Stark shift of 4-cyanophenol at 8 kV/cm

Treat 4-cyanophenol (SMILES N#Cc1ccc(O)cc1), with the dihedral C–C–O–H near 0°, as a rigid rotor with principal axes a, b and c, ignoring nuclear spin and any torsion or inversion (whose tunnelling can average away a component of a real dipole). Its calculated dipole (B3LYP/def2-SVPD) is 5.1 D along the a axis and 1.32 D along the b axis. With no angular momentum about the field, a state is a function of the field's direction n = (x, y, z) in the frame (a, b, c). In GHz, with its rounded rotational constants, a coupling of 0.5034 per D·kV/cm and L = −i n×∇ on the unit sphere,

H = 5.6 L_x² + 0.983 L_y² + 0.836 L_z² − 20.5x − 5.3y.

Bound its lowest eigenvalue E, and how well 8 kV/cm orients the dipole. All claims are about this model, not about experiment.

Bounds, including derived ones and any figure marked "at least", are rounded outwards (lower ones down, upper ones up), and the field term's minimum is rounded down. Gaps and percentages come from the printed bounds.

The field term alone gives E ≥ −21.1741. To use the kinetic energy, take Barta's bound E ≥ min Hψ/ψ with ψ = exp(k·n). The linear part of this local energy is (1.819k_x − 20.5)x + (6.436k_y − 5.3)y, when k_z = 0, and the rest is −5.6(n×k)_x² − 0.983(n×k)_y² − 0.836(n×k)_z². Cancelling the linear part, with k ≈ (11.3, 0.823, 0), proves E ≥ −129, worse than before. The better choice k = (2.85, 0.43, 0) has

Hψ/ψ ≈ −15.3159x − 2.5325y − 0.1546x² + 2.049xy − 6.7904y² − 9.0199z².

Add 9.02(x² + y² + z² − 1), which is zero, and complete the squares:

8.865(x + 0.1156y − 0.8638)² + 2.111(y − 0.1806)² + 0.0001425z² − 15.7038.

Done in exact fractions, this gives E ≥ −15.704.

From above, k = (3.3, 0.5, 0) has |⟨n⟩| = coth 2|k| − 1/(2|k|) = 0.8501978, with |k| = 3.337664, and energy (0.8501978/3.337664)(0.9095·3.3² + 3.218·0.5² − 20.5·3.3 − 5.3·0.5). Hence E ≤ −15.179.

For a convergent ladder, keep the spherical harmonics up to J, and within the rest replace the field term by its minimum, about −21.1741. That lowers H and leaves only shell J + 1 coupled; higher shells lie above 0.836(J + 2)(J + 3) − 21.1741. At J = 0 the coupled levels solve E = −20.5²/[3(−19.36 − E)] − 5.3²/[3(−14.74 − E)], the rest of shell 1 lies at −14.59, and the bound is the least of all these.

J | lower | Ritz (upper) | gap/|E| | time
0 | −26 | 0 | 171% | 6 ms
1 | −23 | −11 | 79% | 8 ms
2 | −18.2 | −14.3 | 26% | 6 ms
3 | −15.49 | −15.05 | 2.9% | 7 ms
4 | −15.206 | −15.181 | 0.16% | 9 ms
5 | −15.1938 | −15.1927 | 0.0072% | 8 ms
6 | −15.193363 | −15.193333 | 0.00020% | 10 ms
7 | −15.193355 | −15.193353 | 1.3×10⁻⁵% | 10 ms

So the exponentials miss E by 3.4% from below and 0.094% from above, and the ladder passes them at J = 3 and J = 4. Second-order perturbation theory, −(20.5²/1.819 + 5.3²/6.436)/3 = −78.5, is too low by at least 63. Harmonic libration about the field, with quanta 5.950 and 7.340, gives half their sum less 21.1741, or −14.53, too high by at least 0.66. Taken alone, the dipole along a gives [−14.859, −14.858] and the dipole along b gives [−1.2988, −1.2987]; their sum is too low by at least 0.96.

E is concave in the field, and its slope against the relative field is −√(20.5² + 5.3²)⟨cos⟩, for the angle between dipole and field. At 7.92 and 8.08 kV/cm it is at least −15.01467 and −15.37221, against at most −15.19335 midway. So (−15.01467 + 15.19335)/0.01 ≤ √(20.5² + 5.3²)⟨cos⟩ ≤ (−15.19335 + 15.37221)/0.01, and for 4-cyanophenol ⟨cos⟩ lies in [0.84386, 0.84472]. The last Ritz state has ⟨n⟩ = (0.839, 0.126, 0), uncertified, for a dipole along (0.968, 0.25, 0). The next eigenvalue of this H, 1.819 above E without a field, lies in [−5.809135, −5.809097] by the last row's matrices, which is 9.38421 to 9.38426 above it.

Gaps and ratios use the printed bounds unless stated. Intermediate decimals and uncertified values are each rounded from full precision. The comparisons with E use the table's best bounds, which are tighter than the worked exponentials'.